Classical Heisenberg spins on the sawtooth chain, with J₁, J₂, J₃, J₄ and J₄′

The infinite sawtooth chain has sites (0,0) of type A and (1,1) of type B, repeated with period (2,0), with metric R² = x² + y². Each site has a classical unit vector S in three dimensions, and H = Σ J Sᵢ·Sⱼ, counting each pair once, with couplings labelled by symmetry class.

class | R² | example | pairs per site
1 | 2 | (0,0) to (1,1), A–B | 1
2 | 4 | (0,0) to (2,0), A–A | 1/2
3 | 10 | (0,0) to (3,1), A–B | 1
4 | 16 | (0,0) to (4,0), A–A | 1/2
4′ | 16 | (−3,1) to (1,1), B–B | 1/2

Bound the ground-state energy per site, E₀, for (J₁, J₂, J₃, J₄, J₄′) = (−10, −5, 1, 1, −2), (3, 2, −1, −1, 1), (20, 3, 1, −2, −2) and (−8, 2, 3, 1, 4).

Decimal bounds are rounded outwards (lower ones down, upper ones up). Gaps come from the printed bounds.

The Luttinger–Tisza method relaxes |S| = 1 on every site to ⟨|S|²⟩ = 1 on average. The energy is then a quadratic form in Fourier modes, so E₀ ≥ min λ(k), where λ is the lowest eigenvalue of Λ = ½ Σ J e^(ik·r), summed over the separations r from one sublattice to another. Here k·r = ux, and the sublattices are those of (0,0) and (1,1). The nonzero upper entries are
Λ₁₁ = J₂ cos 2u + J₄ cos 4u
Λ₁₂ = J₁ cos u + J₃ cos 3u
Λ₂₂ = J₄′ cos 4u

Symmetric points of the zone, with some exact eigenvalues, are:
k₁ = 0°
k₂ = 90°: J₄ − J₂, J₄′

For (−10, −5, 1, 1, −2), in terms of each class's mean C = ⟨Sᵢ·Sⱼ⟩, the energy per site is E = −10C₁ − (5/2)C₂ + C₃ + (1/2)C₄ − C₄′ ≥ −15. A squared sum of the spins a, b, c, … of a cluster is never negative, and averaging it over the cluster's symmetry images constrains these means. Brackets give the classes of its pairs. Elaborate squares can do better than simple ones, but are listed only where they match the best bound from λ.
On the right triangle a (0,0), b (2,0), c (1,1) [ac, bc in class 1; ab in 2], ⟨|a + b − 2c|²⟩ = 6 − 8C₁ + 2C₂, so L₁ = 3 − 4C₁ + C₂ ≥ 0.
On the straight row a (−2,0), b (0,0), c (2,0) [ab, bc in 2; ac in 4], ⟨|2b − a − c|²⟩ = 6 − 8C₂ + 2C₄, so L₂ = 3 − 4C₂ + C₄ ≥ 0.
On (−2,0), (0,0), (1,1) [bc in 1; ab in 2; ac in 3], ⟨|2b − a − c|²⟩ = 6 − 4C₁ − 4C₂ + 2C₃, so L₃ = 3 − 2C₁ − 2C₂ + C₃ ≥ 0. So E + 12 = (3/2)L₁ + (1/2)L₂ + L₃ + 2(1 − C₁) + (1 − C₄′) ≥ 0.
In floating point, λ = −12.0554, −2 at the symmetric points. The least found is −12.0554, at k₁. That is weaker than the bound so far. The eigenvector at 0° would need |S|² = (1.11, 0.89) on the sublattices.
Lyons and Kaplan fix ⟨|S|²⟩ on each type of site, so a shift of Λ’s diagonal that sums to zero costs unit spins nothing. Adding 1 on A and −1 on B lifts the least λ to −12, at k₁.
Collinear spins at azimuth k·r + φ on the site at r (one φ for each sublattice), with k = 0°, φ = (0°, 0°), all at polar angle 90° (as whenever none is given), have C = (1, 1, 1, 1, 1) and E = −12. So E₀ = −12. Relative to the size of the upper bound, the gaps were 25% (bonds) and 0 (squares).

For (3, 2, −1, −1, 1), E = 3C₁ + C₂ − C₃ − (1/2)C₄ + (1/2)C₄′ ≥ −6.
On the sites of L₁, L₄ = ⟨|a + b + c|²⟩ = 3 + 4C₁ + 2C₂ ≥ 0.
On a (0,0), b (2,0), c (−1,1), d (3,1) [ac, bd in 1; ab in 2; ad, bc in 3; cd in 4′], ⟨|2c + 2d − a − b|²⟩ = 10 − 8C₁ + 2C₂ − 8C₃ + 8C₄′, so L₅ = 5 − 4C₁ + C₂ − 4C₃ + 4C₄′ ≥ 0.
On a (0,0), b (4,0), c (1,1), d (3,1) [ac, bd in 1; cd in a further class 2′, with R² = 4; ad, bc in 3; ab in 4], ⟨|a − b + c − d|²⟩ = 4 + 4C₁ − 4C₃ − 2C₄ − 2C₂′, so 2 + 2C₁ − 2C₃ − C₄ − C₂′ ≥ 0. On a (0,0), b (2,0), c (−1,1), d (1,1), e (3,1) [ac, ad, bd, be in 1; ab in 2; cd, de in 2′; ae, bc in 3; ce in 4′], ⟨|a + b + 2c + 2d + 2e|²⟩ = 14 + 16C₁ + 2C₂ + 8C₃ + 8C₄′ + 16C₂′, so 7 + 8C₁ + C₂ + 4C₃ + 4C₄′ + 8C₂′ ≥ 0. Adding these two with weights 8 and 1 cancels C₂′ and leaves L₆ = 23 + 24C₁ + C₂ − 12C₃ − 8C₄ + 4C₄′ ≥ 0. So E + 49/16 = (7/16)L₄ + (1/16)L₅ + (1/16)L₆ ≥ 0.
Here λ = −1, −3 at the symmetric points. The least found is −3.0760, at k = 51.8°. That is weaker than the bound so far. The eigenvector there would need |S|² = (0.77, 1.23) on the sublattices.
Adding −3/50 on A and 3/50 on B lifts the least λ to −3.0630, at k = 52.2°. This shift is not quite optimal.
Coplanar spins with k = 56°, φ = (0°, 180°) have C = (−0.5592, −0.3746, 0.9781, −0.7193, −0.7193) and E ≤ −3.0303. Noncoplanar spins, optimized in the 28-site cell with period (28,0) (directions not listed), have C = (−0.5000, −0.5000, 0.7225, −0.2225, −0.9010) and E ≤ −3.0617. So −49/16 ≤ E₀ ≤ −3.0617. The gaps were 96% (bonds) and 0.026% (squares).

For (20, 3, 1, −2, −2), E = 20C₁ + (3/2)C₂ + C₃ − C₄ − C₄′ ≥ −49/2.
On the sites of L₁, ⟨|a + b + 2c|²⟩ = 6 + 8C₁ + 2C₂, so L₇ = 3 + 4C₁ + C₂ ≥ 0. So E + 43/2 = (3/2)L₇ + 14(1 + C₁) + (1 + C₃) + (1 − C₄) + (1 − C₄′) ≥ 0.
Here λ = −21.5535, −5 at the symmetric points. The least found is −21.5535, at k₁. That is weaker than the bound so far. The eigenvector at 0° would need |S|² = (0.93, 1.07) on the sublattices.
Adding −3/2 on A and 3/2 on B lifts the least λ to −43/2, at k₁.
Collinear spins with k = 0°, φ = (0°, 180°) have C = (−1, 1, −1, 1, 1) and E = −43/2. So E₀ = −43/2. The gaps were 14% (bonds) and 0 (squares).

For (−8, 2, 3, 1, 4), E = −8C₁ + C₂ + 3C₃ + (1/2)C₄ + 2C₄′ ≥ −29/2.
On the sites of L₁, L₈ = ⟨|a + b − c|²⟩ = 3 − 4C₁ + 2C₂ ≥ 0.
On the sites of L₃, ⟨|a − b + 2c|²⟩ = 6 − 4C₁ − 2C₂ + 4C₃, so L₉ = 3 − 2C₁ − C₂ + 2C₃ ≥ 0. So E + 43/4 = (5/4)L₈ + (3/2)L₉ + (1/2)(1 + C₄) + 2(1 + C₄′) ≥ 0.
Here λ = −1.5249, −1 at the symmetric points. The least found is −10.4605, at k = 46.9°. A grid of N steps along each reciprocal period misses at most B(2π/N)²/8, where B sums bounds on Λ's second derivatives in those phases. With B = 99/4, the grids N = 8, 64, 8192 (refined only where needed, in interval arithmetic) have the least λ = −10.4215, −10.4523, −10.4605, and so prove E₀ ≥ −12.4, −10.483, −10.4606. The eigenvector there would need |S|² = (0.82, 1.18) on the sublattices.
Adding −7/5 on A and 7/5 on B lifts the least λ to −10.3342, at k = 47.4°. With B = 99/4, the grid N = 8192 has the least λ = −10.33416, and so proves E₀ ≥ −10.3342.
Coplanar spins with k = 47.4°, φ = (0°, 0°) have C = (0.676876, −0.083678, −0.790155, −0.985996, −0.985996) and E ≤ −10.3341. So −10.3342 ≤ E₀ ≤ −10.3341. The gaps were 40% (bonds), 4.0% (squares), 1.2% (Luttinger–Tisza) and 0.00097% (Lyons–Kaplan, all from the grid and rounding).